Quantum bond vibrations in a C₂₁H₁₇ skeleton with two six-membered rings and one seven-membered ring

In a Su–Schrieffer–Heeger model without Coulomb terms, 21 π electrons in all, each of spin ½, move on 21 carbon atoms, bonded along 1–2–3–4–5–6–7–8–9–10–11–12–13–14–15–9, 5–10, 13–16–17–18–19–20–21–16. The one-electron matrix h has −t on each of the 23 bonds, and each t is the coordinate of its own untruncated oscillator, with the potential (t − 1)²/κ and the quantum ω. In units of an unstrained bond's hopping, κ = 1 and ω = 0.1. Enclose the ground energy E, counted from the free oscillators' zero-point energy.

Bounds are rounded outwards (lower ones down, upper ones up), and both terms of a bond's energy are rounded so as to lower it. The tables' gaps come from the printed numbers.

At t = 1, det(x + h) = (x − 1)²(x + 1)²(x² − 2)(x¹⁵ − 19x¹³ + 142x¹¹ − 530x⁹ − 2x⁸ + 1034x⁷ + 18x⁶ − 1000x⁵ − 52x⁴ + 406x³ + 50x² − 50x − 8). The occupied Hückel levels are −2.394, −2.185, −1.804, −1.644, −1.414, −1.290, −1.000, −1.000, −0.858, −0.455, 0.169, the last singly, which give −27.919. A Lewis structure that doubles 2–3, 4–5, 6–7, 8–9, 10–11, 12–13, 14–15, 16–21, 17–18, 19–20, at t = 2, gives E ≤ −10·3 = −30.

At any geometry the electrons' energy is at least −tr|X|, with X = h − μ, and tr|X| ≤ tr(A + XA⁻¹X)/2 for every matrix A > 0. That is quadratic in the t's, so H lies above a set of softened harmonic oscillators. For μ = 0 and a diagonal A, each atom adds −A/2. A bond gains −ct², with c the mean of 1/A on its two atoms, and its ground energy is −c/(1 − κc) + (ω/2)(√(1 − κc) − 1).
A = 2.5, as in McClelland's bound, gives E ≥ −21·1.25 − 23(0.6667 + 0.0113) = −41.844. Better, take A = 1.9 on the one atom with one bond, 2.4 on the 15 atoms with two bonds and 2.8 on the five atoms with three bonds:
one bond of type 1–2: c = 215/456, 1 − κc = 241/456, energy −0.8922 − 0.0137
ten bonds of type 2–2: c = 5/12, 1 − κc = 7/12, energy −0.7143 − 0.0119
nine bonds of type 2–3: c = 65/168, 1 − κc = 103/168, energy −0.6311 − 0.0109
three bonds of type 3–3: c = 5/14, 1 − κc = 9/14, energy −0.5556 − 0.01
So E ≥ −(1·1.9 + 15·2.4 + 5·2.8)/2 − 1·0.9059 − 10·0.7262 − 9·0.642 − 3·0.5656 = −41.5927.

From above, relaxing the bonds to t = 1 + κp, with p the bond order, moves the levels to −3.74, −3.47, −2.92, −2.69, −2.30, −2.02, −1.72, −1.69, −1.41, −0.98, 0.23, at an elastic cost of 8.904. From the unrounded levels, that determinant gives E ≤ −36.732, and mixing in states with one phonon and one electron–hole pair gives E ≤ −36.829 (30 ms). The tables give upper minus lower bound relative to the upper bound's gain over Hückel, here 8.910. The choice A = |X|, with μ at the Fermi level, makes the inequality exact at one geometry, but here μ lies on the half-filled level, so |X| is singular. The first two rows are worked above, and the last bound is a separate certificate with a full matrix A.
A | E ≥ | gap
a number | −41.844 | 56%
by number of bonds | −41.5927 | 53%
optimized (0.1 s) | −37.409 | 6.5%

The optimized A leaves frequencies of 0.15 to 0.80 times ω. Against the determinant it loses 0.677, 33% of that in the potential's minimum and 67% in zero-point energy, while the phonon admixture gains 0.097. Uncertified:
bonds | relaxed t | mean t in the lower bound
1–2 | 1.93 | 1.92
2–3 | 1.36 | 1.37
3–4 | 1.87 | 1.85
4–5 | 1.38 | 1.38
5–6 | 1.61 | 1.61
5–10 | 1.57 | 1.55
6–7 | 1.68 | 1.65
7–8 | 1.64 | 1.65
8–9 | 1.63 | 1.61
9–10 | 1.54 | 1.52
9–15 | 1.40 | 1.43
10–11 | 1.45 | 1.47
11–12 | 1.75 | 1.72
12–13 | 1.54 | 1.54
13–14 | 1.50 | 1.50
13–16 | 1.41 | 1.39
14–15 | 1.79 | 1.76
16–17, 16–21 | 1.60 | 1.60
17–18, 20–21 | 1.69 | 1.68
18–19, 19–20 | 1.65 | 1.65

one change | range of relaxed t | E ≥, optimized A | E ≤ | gap
ω = 0.03 | as above | −37.086 | −36.763 | 3.7%
ω = 0.3 | as above | −38.250 | −36.992 | 14%
ω = 0.5 | as above | −39.010 | −37.127 | 20%
ω = 1 | as above | −40.749 | −37.396 | 35%
κ = 0.1 | 1.04 to 1.09 | −28.919 | −28.807 | 13%
κ = 0.2 | 1.08 to 1.18 | −29.874 | −29.695 | 10%
κ = 0.3 | 1.12 to 1.27 | −30.821 | −30.584 | 8.9%
κ = 1.2 | 1.41 to 2.13 | −39.299 | −38.624 | 6.3%
κ = 1.5 | 1.46 to 2.42 | −42.147 | −41.324 | 6.1%